Sums of squares for a spin-½ chain with XXX, XZ, ZX and ZZ terms

Each site n ∈ ℤ has a spin ½, with Pauli matrices Xₙ, Yₙ, Zₙ, and

H = Σₙ [XₙXₙ₊₁Xₙ₊₂ + XₙZₙ₊₁ + ZₙXₙ₊₁ − ZₙZₙ₊₁].

Bound the ground-state energy per site, e, by writing H as a constant plus squares.

Bounds are rounded outwards (lower ones down, upper ones up). Gaps come from the printed numbers.

Term by term, e ≥ −4. Anticommuting terms do better, with a term shared among its translates where that helps: (X₁X₂X₃ + 0.5Z₂X₃ + 0.5Z₃X₄ − Z₃Z₄)² = 2.5 and (0.5X₁Z₂ + 0.5X₂Z₃)² = 0.5, so e ≥ −√2.5 − √0.5 ≥ −2.289.

A square A†A has a nonnegative mean, and a Pauli string's lies in [−1, 1]. Write ≃ for equality once summed over translates.
A = 2 + X₁Z₂ − Z₁Z₂ + X₂Z₃ + X₂X₃X₄ has A†A = 8 + 4X₁Z₂ − 4Z₁Z₂ + 4X₂Z₃ + 4X₂X₃X₄ ≃ 8 + 8X₁Z₂ − 4Z₁Z₂ + 4X₁X₂X₃.
B = 2 + Z₂X₃ + Z₃X₄ − Z₃Z₄ + X₁X₂X₃ has B†B = 8 + 4Z₂X₃ + 4Z₃X₄ − 4Z₃Z₄ + 4X₁X₂X₃ ≃ 8 + 8Z₁X₂ − 4Z₁Z₂ + 4X₁X₂X₃.
The summand of H is then ≃ 0.125 A†A + 0.125 B†B − 2, so e ≥ −2.

Matrix-product states of bond dimension χ give e ≤ −1.871 (χ = 2) and −1.885 (χ = 4 to 32). From its unrounded means, the best has ⟨A†A⟩ = 0.457 and ⟨B†B⟩ = 0.457. With their weights these contribute 0.057 + 0.057 = 0.114, which up to rounding is its excess over −2. The best product state found has −1.8542, which puts the correlation energy at about 0.0308. Gaps to −1.885 below are fractions of that.

A semidefinite program finds the best squares built from all strings, of limited length, in a window of sites, with leftover terms of H bounded by their size:

most factors | most sites spanned | window | strings | e ≥ | gap | time
1 | 1 | 4 | 13 | −3.237 | 44× | 0.02 s
1 | 1 | 12 | 37 | −3.237 | 44× | 0.04 s
2 | 2 | 4 | 40 | −1.958 | 237% | 0.04 s
2 | 2 | 10 | 112 | −1.936 | 166% | 0.4 s
2 | 3 | 6 | 100 | −1.923 | 123% | 0.3 s
3 | 3 | 4 | 112 | −1.943 | 188% | 0.2 s
3 | 3 | 6 | 208 | −1.903 | 58% | 3 s
2 | 3 | 10 | 184 | −1.914 | 94% | 3 s

So −1.903 ≤ e ≤ −1.885. The lower bound comes from the row (3, 3, 6), by a separate certificate that is not printed. The row (2, 3, 6) falls from −1.923 to −1.927 when the squares may not use Yₙ anywhere, −1.927 without Xₙ, −1.926 without Zₙ, −1.926 without XₙXₙ₊₁, −1.925 without YₙXₙ₊₁, −1.925 without XₙYₙ₊₁, −1.924 without ZₙXₙ₊₁ and −1.924 without XₙZₙ₊₁. Other strings, which it uses no more than these, were not tested.

uncertified mean | best row's optimum | trial state
XₙXₙ₊₁Xₙ₊₂ | −0.445 | −0.424
XₙZₙ₊₁ | −0.437 | −0.464
ZₙXₙ₊₁ | −0.437 | −0.464
ZₙZₙ₊₁ | 0.584 | 0.534